An electron in a hard sphere with a tetrahedral field and an electric field

In atomic units and without spin, H = ½p² + 30(x²z − y²z) + 7z in the continuum ball r < 1, with ψ = 0 at its wall. Enclose E, the lowest level with L_z ≡ 0 mod 2 and odd parity in y. Levels are counted within that sector.

Bounds are rounded outwards (lower ones and floors down, upper ones up). Gaps come from the printed numbers.

Split off U = 30(x²z − y²z) + 7z, which is at least −11.55 − 7 = −18.55 in the ball. The rest separates, and local energies bound its first levels:
level | orbital (m) | at least | with U = −18.55
1 | 3d (2) | 16.60 | −1.95
2 | 4f (2) | 24.41 | 5.86
3 | 5g (2) | 33.47 | 14.92
4 | 5g (4) | 33.47 | 14.92
5 | 4d (2) | 41.35 | 22.80
6 | 6h (2) | 43.76 | 25.21
7 | 6h (4) | 43.76 | 25.21
8 | 5f (2) | 54.25 | 35.70

Try f = r²(1 − r)Y(2, 2), where Y(ℓ, m) are normalized spherical harmonics with Condon–Shortley signs, taken real and going as sin mφ.
  (x²z − y²z)Y(2, 2) = r³[(2√231/231)Y(5, 4)], and ⟨r³⟩ = 21/55.
  zY(2, 2) = r[(√7/7)Y(3, 2)], and ⟨r⟩ = 7/10.
With ⟨½p²⟩ = 18, E ≤ 18, and the variance is 136.0. Temple's bound E ≥ ⟨H⟩ − variance/(ρ − ⟨H⟩) needs a floor ρ under level 2 but above ⟨H⟩, and 5.86 is too low.

To raise it, replace U by sU − 18.55(1 − s), so that every level rises with s. A floor ρ for one level then stays valid at larger s. There, each negative root of (H − ρ)v = μ(H − ρ)²v in a basis gives a floor ρ + 1/μ for one of the levels below (Lehmann). With 308 polynomials, and each s chosen beforehand from their Ritz values:
s | floor used | new floors, from level 1 | seconds, given the matrices
0.5 | 35.70 for level 8 | 7.21, 15.05, 24.08, 24.22, 31.93, 34.44, 34.54 | 0.05
0.6 | 34.44 for level 6 | 9.02, 16.86, 25.88, 26.08, 33.72 | 0.06
0.95 | 33.72 for level 5 | 15.25, 23.17, 32.12, 32.60 | 0.06
1 | 32.12 for level 3 | 16.13, 24.07 | 0.04
With ρ = 24.07 as the floor for level 2, the single function f gives about 18.000 − 136.0/6.07, so E ≥ −5. Four orthogonal functions, each normalized, do better:
function | row of H | row of H² | coefficient
r²(1 − r)Y(2, 2) | 18.0000, 6.5137, 1.8878, 0 | 460.041, 806.123, 90.848, 37.823 | 50
r²(1 − r)(r − 7/10)Y(2, 2) | 6.5137, 48.1905, 0.6831, 1.6408 | 806.123, 3992.817, 84.537, 217.218 | −11
r³(1 − r)Y(3, 2) | 1.8878, 0.6831, 27.5000, 11.4492 | 90.848, 84.537, 1146.960, 2067.890 | −5
r³(1 − r)(r − 3/4)Y(3, 2) | 0, 1.6408, 11.4492, 67.1667 | 37.823, 217.218, 2067.890, 8594.204 | 1
That mixture has ⟨H⟩ ≈ 43401.2986/2647 ≈ 16.3964, ⟨H²⟩ ≈ 725965.935/2647 ≈ 274.260 and variance 5.42, so 15.69 ≤ E ≤ 16.40.

Lehmann's lower bound is Temple's for the best mixture. Here it and Ritz's upper bound use polynomials in r, x, y and z that vanish at the wall, and Δ ≈ 7.93 is the distance to level 2.
degree | functions | Lehmann from 24.07 | Ritz | gap/Δ | seconds, given the matrices
3 | 1 | −5 | 19 | 3.0 | 0.004
4 | 3 | 15.68 | 16.40 | 0.091 | 0.004
5 | 7 | 15.83 | 16.24 | 0.052 | 0.004
6 | 13 | 16.01 | 16.17 | 0.020 | 0.003
7 | 22 | 16.1351 | 16.1416 | 8.2e-4 | 0.004
9 | 50 | 16.13897 | 16.13982 | 1.1e-4 | 0.006
11 | 95 | 16.1397472 | 16.1397557 | 1.1e-6 | 0.01
13 | 161 | 16.13975518 | 16.13975535 | 2.1e-8 | 0.02
The first floor, 5.86, is below E itself.

The best function has ⟨x²z − y²z⟩ ≈ −0.00552 (f has 0) and ⟨z⟩ ≈ −0.112 (f has 0), and its largest weights are 0.9478 on Y(2, 2), 0.0480 on Y(3, 2), 0.0027 on Y(5, 4), 9.1e-4 on Y(4, 2) and 3.9e-4 on Y(4, 4) (uncertified).

Scaling the applied fields:
factor | steps in s | level 2's floor before | after | lower | upper
0.1 | 1 | 22.55 | 24.41 | 16.6040 | 16.6041
0.3 | 1 | 18.84 | 24.38 | 16.5669 | 16.5670
0.7 | 2 | 11.42 | 24.24 | 16.3803 | 16.3804
1 | 4 | 5.86 | 24.07 | 16.1397 | 16.1398
1.3 | 4 | 0.29 | 23.85 | 15.8101 | 15.8102